Quantum Max Cut on a tree with 9 vertices

On 9 qubits, hᵢⱼ = (1 − SWAPᵢⱼ)/2 projects on a singlet. Bound the top eigenvalue λ of Σ hᵢⱼ over the 8 edges 1–2, 2–3, 2–4, 2–8, 5–6, 6–7, 6–8, 8–9.

Bounds are rounded outwards (lower ones down, upper ones up). Percentages come from the printed bounds, and the share of λ that the matching achieves is rounded down.

Any state's score bounds λ from below. A maximum cut, {1,3,4,5,7,8} | {2,6,9}, takes every edge, and scores 8/2 as a product state. Singlets on the matching 2–4, 6–7, 8–9 leave 1/4 on the other edges, and score 3 + 5/4 = 4.25.

From above, a star of d edges has Σh ≤ (d+1)/2, so the positive parts of 2⟨h⟩ − 1 form a fractional matching. Its dual, yᵢ + yⱼ ≥ 1 with y = 1 on {2,6,8} (0 elsewhere), gives λ ≤ (8 + 3)/2 = 5.5.

Squares of Hermitian operators are nonnegative, and expand by h² = h and {hᵢⱼ, hᵢₖ} = (hᵢⱼ + hᵢₖ − hⱼₖ)/2.
  (9 − 4(h₁₂ + h₂₃ + h₂₄) − 2h₂₈)² = 81 − 36(h₁₂ + h₂₃ + h₂₄) − 20h₂₈ − 8(h₁₃ + h₁₄ + h₃₄) − 4(h₁₈ + h₃₈ + h₄₈), weight 9
  (5 − 3(h₅₆ + h₆₇) − h₆₈)² = 25 − 15(h₅₆ + h₆₇) − 6h₆₈ − 4.5h₅₇ − 1.5(h₅₈ + h₇₈), weight 1
  (7 − 4(h₅₆ + h₆₇) − 2h₆₈)² = 49 − 28(h₅₆ + h₆₇) − 16h₆₈ − 8h₅₇ − 4(h₅₈ + h₇₈), weight 11
  (7 − 2(h₂₈ + h₆₈) − 6h₈₉)² = 49 − 16(h₂₈ + h₆₈) − 36h₈₉ − 2h₂₆ − 6(h₂₉ + h₆₉), weight 9
The weighted sum is ≥ 0, with constant 9×81 + 25 + 11×49 + 9×49 = 1734. Dropping non-edges, each coefficient of −h should reach 324:
  1–2, 2–3, 2–4: 9×36 = 324
  2–8: 9×20 + 9×16 = 324
  5–6, 6–7: 15 + 11×28 = 323, short by 1 each
  6–8: 6 + 11×16 + 9×16 = 326
  8–9: 9×36 = 324
Since h ≤ 1, λ ≤ (1734 + 2)/324 < 5.3581.

Diagonalization certifies 5.21735 ≤ λ ≤ 5.21736. Measured from the lower end, the stars are 5.4% off and these squares 2.7%. At level k of a hierarchy, a semidefinite program finds the best sum of squares of degree-k polynomials in Paulis or swaps:
  Pauli level 1 (17 moments): λ ≤ 8.0001, 53% off
  swap level 1 (109 moments): λ ≤ 5.2324, 0.29% off
  Pauli level 2 (109 moments): λ ≤ 5.2250, 0.15% off
  swap level 1 plus products of two edges (134 moments): λ ≤ 5.21785, 0.0096% off

Uncertified ⟨h⟩ at swap level 1 (in brackets, the top eigenstate), for one edge of each symmetry class: 0.65 (0.65) on 1–2, 0.48 (0.46) on 2–8, 0.72 (0.72) on 5–6, 0.49 (0.48) on 6–8, 0.87 (0.88) on 8–9.

Total spin 9/2 scores 0. For each lower total spin S, the top eigenvalue, and its bound from swap level 1 with ⟨hS²⟩ = S(S+1)⟨h⟩ imposed:
  S = 7/2, irrep [8,1], dimension 9 − 1 = 8: 2.666; bound 2.666
  S = 5/2, irrep [7,2], dimension 36 − 9 = 27: 4.541; bound 4.591
  S = 3/2, irrep [6,3], dimension 84 − 36 = 48: 5.217; bound 5.232
  S = 1/2, irrep [5,4], dimension 126 − 84 = 42: 5.152; bound 5.174
Only S = 3/2 has a bound reaching λ.

By the printed squares alone, the matching achieves 4.25/5.3581 ≥ 79.3% of λ.